Three Coulomb attractions of strengths 3, 3 and 4 between masses 1, 1 and 12

In the 3D continuum (ħ = 1), three particles with masses 1, 1 and 12 have
H = p₁²/2 + p₂²/2 + p₃²/24 − 3/r₁₂ − 3/r₁₃ − 4/r₂₃.
E is the bottom of the spectrum at zero total momentum, with no exchange symmetry imposed.

Final and intermediate bounds are rounded outwards (lower ones down, upper ones up), with their coefficients rounded in the safe direction and the minima after the result to the nearest. Gaps come from the printed bounds.

1. Pairs. If the momentum k is conjugate to a separation r, then ak² − g/r is a hydrogen atom, so at least −g²/(4a). A sum of such terms is at least the sum of their minima. If each particle splits its kinetic energy equally among its pairs, they get a = 1/2, 13/48, 13/48, and E ≥ −(9/(1/2) + 9/(13/48) + 16/(13/48))/4 = −717/26 ≥ −27.58.

2. Pairs at zero total momentum. Each of these momenta is conjugate to its pair's separation, and is squared using p₁ + p₂ + p₃ = 0:
k₁₂ = 0.57p₁ − 0.43p₂, k₁₂² = 0.57p₁² + 0.43p₂² − 0.2451p₃²
k₁₃ = 0.8p₁ − p₃/5, k₁₃² = 0.8p₁² − 0.16p₂² + p₃²/5
k₂₃ = 5p₂/6 − p₃/6, k₂₃² = −5p₁²/36 + 5p₂²/6 + p₃²/6
The kinetic energy is at least 0.446k₁₂² + 0.384k₁₃² + 0.443k₂₃², term by term:
p₁²: 0.57·0.446 + 0.8·0.384 − (5/36)·0.443 ≤ 1/2
p₂²: 0.43·0.446 − 0.16·0.384 + (5/6)·0.443 ≤ 1/2
p₃²: −0.2451·0.446 + 0.2·0.384 + (1/6)·0.443 ≤ 1/24
So E ≥ −(9/0.446 + 9/0.384 + 16/0.443)/4 ≥ −19.94.

3. Local energy. The positive ψ = exp(−3r₁₂/2 − 36r₁₃/13 − 48r₂₃/13) cancels every 1/r, and by Barta's inequality E is at least the least value of
Hψ/ψ = −9/4 − 54/13 − 96/13 − (54/13)·cos θ₁ − (72/13)·cos θ₂ − (144/169)·cos θ₃,
where θᵢ is the triangle's angle at i. With unit vectors eᵢ along the opposite sides, taken round the triangle, Σ wᵢ cos θᵢ = w₁w₂w₃(Σ 1/wᵢ² − |Σ eᵢ/wᵢ|²)/2. Here that vector's length is at least 169/144 − 13/72 − 13/54 ≥ 0, so the cosine terms are largest on a line with particle 3 in the middle, where they give 72/13 + 54/13 − 144/169 = 1494/169. So E ≥ −22.63.

4. A trial state. Any state's mean energy bounds E from above. Put r₁₂ = x + y, r₁₃ = x + z, r₂₃ = y + z, with volume r₁₂r₁₃r₂₃ dx dy dz. For the weight exp(−αx − βy − γz), let Π = αβγ. In units of 1/Π³, the overlap (the integral of 1) is 2(α + β + γ)(αβ + αγ + βγ) − 4Π, and the integral of 1/r₁₂ is 2α²β² + (α + β + γ)Π. By parts, ψ = e^(−F) has ⟨p²⟩ = ⟨∇²F⟩/2. Take ψ = exp(−r₁₂ − 5r₁₃/2 − 3r₂₃).
ψ² has (α, β, γ) = (7, 8, 11), Π = 616 and overlap 2·26·221 − 4·616 = 9028. 1/r₁₂ gives 2·56² + 16016 = 22288, 1/r₁₃ gives 2·77² + 16016 = 27874 and 1/r₂₃ gives 2·88² + 16016 = 31504.
Then p₁² gives 22288 + (5/2)·27874 = 91973, p₂² gives 22288 + 3·31504 = 116800 and p₃² gives (5/2)·27874 + 3·31504 = 164197. The kinetic energy is (1/2)·91973 + (1/2)·116800 + (1/24)·164197 = 2669473/24 and the net attraction is 3·22288 + 3·27874 + 4·31504 = 276502.
Multiplying the exponents by λ gives ⟨H⟩ ≤ 12.321λ² − 30.627λ. At λ ≈ 1.243, E ≤ −30.627²/(4·12.321) ≤ −19.03.

Result: −19.94 ≤ E ≤ −19.03. Relative to the trial state's total binding, 19.03, the gaps are 44.9% (equal shares), 4.8% (tuned shares) and 18.9% (local energy). A large basis gives −19.10 (uncertified), 0.84 above the lower bound and 0.07 below the upper.

In the trial state at λ = 1.243, ⟨p₁²⟩ ≈ 15.740, ⟨p₂²⟩ ≈ 19.989 and ⟨p₃²⟩ ≈ 28.101. The pair terms of step 2 then average:
12: 0.446·10.680 − 3·3.0687 ≈ −4.44, against the minimum −5.04
13: 0.384·15.014 − 3·3.8378 ≈ −5.75, against the minimum −5.86
23: 0.443·19.155 − 4·4.3376 ≈ −8.86, against the minimum −9.03

Second case. Three particles with masses 1, 1 and 12 have
H = p₁²/2 + p₂²/2 + p₃²/24 − 4/r₁₂ − 1/r₁₃ − 1/r₂₃.

1. Pairs. If each particle splits its kinetic energy equally among its pairs, they get a = 1/2, 13/48, 13/48, and E ≥ −(16/(1/2) + 2/(13/48))/4 = −128/13 ≥ −9.847.

2. Pairs at zero total momentum.
k₁₂ = p₁/2 − p₂/2, k₁₂² = p₁²/2 + p₂²/2 − p₃²/4
k₁₃ = 0.44p₁ − 0.56p₃, k₁₃² = 0.44p₁² − 0.2464p₂² + 0.56p₃²
k₂₃ = 0.44p₂ − 0.56p₃, k₂₃² = −0.2464p₁² + 0.44p₂² + 0.56p₃²
The kinetic energy is at least 0.907k₁₂² + 0.239k₁₃² + 0.239k₂₃², term by term:
p₁²: (1/2)·0.907 + 0.44·0.239 − 0.2464·0.239 ≤ 1/2
p₂²: (1/2)·0.907 − 0.2464·0.239 + 0.44·0.239 ≤ 1/2
p₃²: −(1/4)·0.907 + 0.56·0.239 + 0.56·0.239 ≤ 1/24
So E ≥ −(16/0.907 + 2/0.239)/4 ≥ −6.503.

3. Local energy. The positive ψ = exp(−2r₁₂ − 12r₁₃/13 − 12r₂₃/13) cancels every 1/r, and by Barta's inequality E is at least the least value of
Hψ/ψ = −4 − 6/13 − 6/13 − (24/13)·cos θ₁ − (24/13)·cos θ₂ − (12/169)·cos θ₃,
where θᵢ is the triangle's angle at i. With unit vectors eᵢ along the opposite sides, taken round the triangle, Σ wᵢ cos θᵢ = w₁w₂w₃(Σ 1/wᵢ² − |Σ eᵢ/wᵢ|²)/2. Here that vector's length is at least 169/12 − 13/24 − 13/24 ≥ 0, so the cosine terms are largest on a line with particle 3 in the middle, where they give 24/13 + 24/13 − 12/169 = 612/169. So E ≥ −8.545.

4. A trial state. Take ψ = exp(−3r₁₂/2 − r₁₃ − r₂₃).
ψ² has (α, β, γ) = (5, 5, 4), Π = 100 and overlap 2·14·65 − 4·100 = 1420. 1/r₁₂ gives 2·25² + 1400 = 2650, 1/r₁₃ gives 2·20² + 1400 = 2200 and 1/r₂₃ gives 2·20² + 1400 = 2200.
Then p₁² gives (3/2)·2650 + 2200 = 6175, p₂² gives (3/2)·2650 + 2200 = 6175 and p₃² gives 2200 + 2200 = 4400. The kinetic energy is (1/2)·6175 + (1/2)·6175 + (1/24)·4400 = 19075/3 and the net attraction is 4·2650 + 2200 + 2200 = 15000.
Multiplying the exponents by λ gives ⟨H⟩ ≤ 4.4777λ² − 10.563λ. At λ ≈ 1.180, E ≤ −10.563²/(4·4.4777) ≤ −6.229.

Result: −6.503 ≤ E ≤ −6.229. Relative to the trial state's total binding, 6.229, the gaps are 58.1% (equal shares), 4.4% (tuned shares) and 37.2% (local energy). A large basis gives −6.280 (uncertified).

In the trial state at λ = 1.180, ⟨p₁²⟩ ≈ 6.0550, ⟨p₂²⟩ ≈ 6.0550 and ⟨p₃²⟩ ≈ 4.3145. The pair terms of step 2 then average:
12: 0.907·4.9764 − 4·2.2021 ≈ −4.295, against the minimum −4.410
13: 0.239·3.5884 − 1.8282 ≈ −0.971, against the minimum −1.046
23: 0.239·3.5884 − 1.8282 ≈ −0.971, against the minimum −1.046

Third case. Three particles with masses 1, 1 and 12 have
H = p₁²/2 + p₂²/2 + p₃²/24 − 4/r₁₂ − 1/r₁₃ − 2/r₂₃.

1. Pairs. If each particle splits its kinetic energy equally among its pairs, they get a = 1/2, 13/48, 13/48, and E ≥ −(16/(1/2) + 1/(13/48) + 4/(13/48))/4 = −164/13 ≥ −12.616.

2. Pairs at zero total momentum.
k₁₂ = 0.57p₁ − 0.43p₂, k₁₂² = 0.57p₁² + 0.43p₂² − 0.2451p₃²
k₁₃ = 2p₁/3 − p₃/3, k₁₃² = 2p₁²/3 − 2p₂²/9 + p₃²/3
k₂₃ = 0.53p₂ − 0.47p₃, k₂₃² = −0.2491p₁² + 0.53p₂² + 0.47p₃²
The kinetic energy is at least 0.808k₁₂² + 0.197k₁₃² + 0.37k₂₃², term by term:
p₁²: 0.57·0.808 + (2/3)·0.197 − 0.2491·0.37 ≤ 1/2
p₂²: 0.43·0.808 − (2/9)·0.197 + 0.53·0.37 ≤ 1/2
p₃²: −0.2451·0.808 + (1/3)·0.197 + 0.47·0.37 ≤ 1/24
So E ≥ −(16/0.808 + 1/0.197 + 4/0.37)/4 ≥ −8.923.

3. Local energy. The positive ψ = exp(−2r₁₂ − 12r₁₃/13 − 24r₂₃/13) cancels every 1/r, and by Barta's inequality E is at least the least value of
Hψ/ψ = −4 − 6/13 − 24/13 − (24/13)·cos θ₁ − (48/13)·cos θ₂ − (24/169)·cos θ₃,
where θᵢ is the triangle's angle at i. With unit vectors eᵢ along the opposite sides, taken round the triangle, Σ wᵢ cos θᵢ = w₁w₂w₃(Σ 1/wᵢ² − |Σ eᵢ/wᵢ|²)/2. Here that vector's length is at least 169/24 − 13/48 − 13/24 ≥ 0, so the cosine terms are largest on a line with particle 3 in the middle, where they give 48/13 + 24/13 − 24/169 = 912/169. So E ≥ −11.705.

4. A trial state. Take ψ = exp(−3r₁₂/2 − 3r₁₃/2 − 2r₂₃).
ψ² has (α, β, γ) = (6, 7, 7), Π = 294 and overlap 2·20·133 − 4·294 = 4144. 1/r₁₂ gives 2·42² + 5880 = 9408, 1/r₁₃ gives 2·42² + 5880 = 9408 and 1/r₂₃ gives 2·49² + 5880 = 10682.
Then p₁² gives (3/2)·9408 + (3/2)·9408 = 28224, p₂² gives (3/2)·9408 + 2·10682 = 35476 and p₃² gives (3/2)·9408 + 2·10682 = 35476. The kinetic energy is (1/2)·28224 + (1/2)·35476 + (1/24)·35476 = 199969/6 and the net attraction is 4·9408 + 9408 + 2·10682 = 68404.
Multiplying the exponents by λ gives ⟨H⟩ ≤ 8.0426λ² − 16.506λ. At λ ≈ 1.026, E ≤ −16.506²/(4·8.0426) ≤ −8.468.

Result: −8.923 ≤ E ≤ −8.468. Relative to the trial state's total binding, 8.468, the gaps are 49.0% (equal shares), 5.4% (tuned shares) and 38.2% (local energy). A large basis gives −8.545 (uncertified).

Since ⟨k²⟩ ≥ ⟨1/r⟩², step 2 also shows that the true ground state has Σ a(⟨1/r⟩ − g/(2a))² ≤ 8.923 − 8.468 = 0.455. Hence
⟨1/r₁₂⟩ lies within √(0.455/0.808) of 4/(2·0.808), so between 1.72 and 3.23; the trial state has 2.33.
⟨1/r₁₃⟩ lies within √(0.455/0.197) of 1/(2·0.197), so between 1.01 and 4.06; the trial state has 2.33.
⟨1/r₂₃⟩ lies within √(0.455/0.37) of 2/(2·0.37), so between 1.59 and 3.82; the trial state has 2.64.